Magnetization steps of spins 1/2 and 1 on a disdyakis dodecahedron

Sites 1, 3, 5, 7, 9, 11, 13, 16, 19, 21, 23, 26 have spin s = 1/2; sites 2, 4, 6, 8, 10, 12, 14, 15, 17, 18, 20, 22, 24, 25 have spin s = 1. H = Σ J Sᵢ·Sⱼ over 72 bonds:
J = 4 on the path 1–2–…–14, the path 18–19–…–24, 1–4, 1–6, 1–8, 2–9, 3–17, 3–18, 4–16, 5–14, 5–15, 7–12, 7–14, 8–11, 9–18, 10–21, 11–22, 13–22, 13–25, 14–26, 15–16, 15–26, 16–17, 16–24, 17–19, 18–21, 19–24, 20–23, 23–25, 24–26, 25–26
J = 1 on 2–4, 2–8, 2–18, 4–6, 4–15, 4–17, 6–8, 6–14, 8–10, 8–12, 10–18, 10–22, 12–14, 12–22, 14–15, 14–25, 15–24, 17–18, 17–24, 18–20, 20–22, 20–24, 22–25, 24–25
Bound the lowest energy E(S) of each total spin. With M the total Sᶻ, which M are provably the ground state's in H − hM?

Bounds on E(S) are rounded outwards (lower ones down, upper ones up), and the largest ε is rounded up. Gaps, steps and percentages come from the printed numbers.

The polarized state has E(20) = 48×2 + 24×1 = 120. A magnon Σ uᵢS⁻ᵢ lowers this by ε if εuᵢ = Σⱼ J sⱼ(uᵢ − uⱼ). Here Σⱼ J sⱼ is 16 on {1,3,5,7,9,11,13,16,19,21,23,26}, 9 on {2,6,10,12,15,17,20,25} and 12 on {4,8,14,18,22,24}, which leads to ε(ε − 9)(ε − 16)³(ε² − 25ε + 128)³(ε² − 28ε + 176)²(ε² − 37ε + 320)(ε³ − 37ε² + 376ε − 864)³ = 0. The largest ε is the top root of ε² − 37ε + 320, just under 23.217. With each spin split into 2s spins 1/2, magnons are bosons whose hard cores and SᶻSᶻ repulsion (J > 0) only raise the energy, so E(20 − k) ≥ 120 − 23.217k, and ε is the saturation field.

For S = 8, split H − 6M into solvable pieces and their symmetry images, whose minima add up to a lower bound. S(A) sums the spins on the sites A, and a ⊗ b → c gives the sizes of two spins and of their sum. M′ is a piece's own M:
  2 S₁·S(2,4,6,8) is least at 1/2 ⊗ 4 → 7/2: 2×(−2.5) = −5 [12 images]
  S₂·S(1,3,9) − 1.5M′ is least at 1 ⊗ 3/2 → 1/2: −2.5 − 1.5×(1/2) = −3.25 [8 images]
  S₄·S(1,3,5,16) is least at 1 ⊗ 2 → 1: −3 [6 images]
  0.25 S(1,2,4)² − 0.75M′ is least at spin 1/2: 0.25×0.75 − 0.75×(1/2) = −0.1875 [48 images]
Bonds in several pieces get their full J: 2 + 1 + 2×0.5 = 4 on 1–2, 1–4; 2×0.5 = 1 on 2–4 (and bonds equivalent by symmetry). The pieces' fields total 2×1.5 + 4×0.75 = 6 on 1, 3, 5, 7, 9, 11, 13, 16, 19, 21, 23, 26; 1.5 + 6×0.75 = 6 on 2, 6, 10, 12, 15, 17, 20, 25; 8×0.75 = 6 on 4, 8, 14, 18, 22, 24. Subtract the squares' s(s+1) terms, 57. The sum is −12×5 − 8×3.25 − 6×3 − 48×0.1875 − 57 = −170, so at M = S, E(S) ≥ −170 + 6S.

A moment bound minimizes ⟨H⟩ requiring only ⟨O†O⟩ ≥ 0 for spin polynomials O of a given degree, and that S² acts as S(S+1) in the moments used. From degree 2 it also uses two facts about a sector's lowest state: ⟨[H, Sᵢ·Sⱼ×Sₖ]⟩ = 0, and ⟨[O, [H, O]]⟩ ≥ 0 for O = Σ c Sᵢ·Sⱼ. At S = 8 the sizes are 17 (<0.1 s) and 1230 (10 s) moments. Certified bounds on E(S), with the pieces retuned for each S:
S | multiplets | magnons ≥ | pieces ≥ | degree 1 ≥ | degree 2 ≥ | trial ≤
19 | 25 | 96.78 | 95.70 | −22.66 | 95.96 | 96.79
18 | 313 | 73.56 | 71.40 | −44.23 | 72.84 | 74.27
17 | 2611 | 50.34 | 47.10 | −64.63 | 50.75 | 52.62
16 | 16,291 | 27.13 | 22.80 | −83.86 | 29.74 | 31.96
15 | 80,923 | 3.91 | −1.50 | −101.94 | 9.87 | 12.35
14 | 332,646 | −19.31 | −25.80 | −118.86 | −8.84 | −6.18
13 | 1,161,366 | −42.52 | −46.77 | −134.63 | −26.37 | −23.61
12 | 3,507,558 | −65.74 | −65.72 | −149.25 | −42.69 | −39.93
11 | 9,287,146 | −88.96 | −83.17 | −162.74 | −57.81 | −55.15
10 | 2.2×10⁷ | −112.17 | −99.00 | −175.09 | −71.70 | −69.26
9 | 4.5×10⁷ | −135.39 | −114.00 | −186.31 | −84.31 | −82.29
8 | 8.5×10⁷ | −158.61 | −122.00 | −184.84 | −94.79 | −94.28
7 | 1.4×10⁸ | −181.83 | −128.00 | −181.79 | −95.07 | −93.74
6 | 2.2×10⁸ | −205.04 | −134.00 | −178.17 | −94.80 | −92.70
5 | 2.9×10⁸ | −228.26 | −138.00 | −174.64 | −94.06 | −90.99
4 | 3.5×10⁸ | −251.48 | −138.00 | −171.30 | −92.94 | −88.97
3 | 3.7×10⁸ | −274.69 | −138.00 | −167.87 | −91.75 | −87.37
2 | 3.4×10⁸ | −297.91 | −138.00 | −164.33 | −90.76 | −85.95
1 | 2.4×10⁸ | −321.13 | −138.00 | −160.64 | −89.99 | −84.59
0 | 8.5×10⁷ | −344.34 | −138.00 | −155.44 | −89.23 | −83.34

Relative to the spectrum's width, about 120 + 94.28 = 214.28, the worst gaps to the trial energies are 122% for magnons (at S = 0), 26% for pieces (at S = 0), 56% for degree 1 (at S = 19) and 2.7% for degree 2 (at S = 0).

M = S is lowest wherever its trial energy − hS is below the lower bound − hS′ of every other spin S′. That proves these steps below saturation:
  M = 8 between h = −94.28 + 95.07 = 0.79 and −84.31 + 94.28 = 9.97
This, at 2/5 of the full M, spans 40% of the saturation field. With the upper and lower bounds swapped, the same test shows that S = 0, 1, 2, 3, 4 and 5 are never lowest at any h ≥ 0. The table leaves M = 6, 7, 9, 10, 11, 12, 13, 14, 15, 16, 17, 18 and 19 undecided.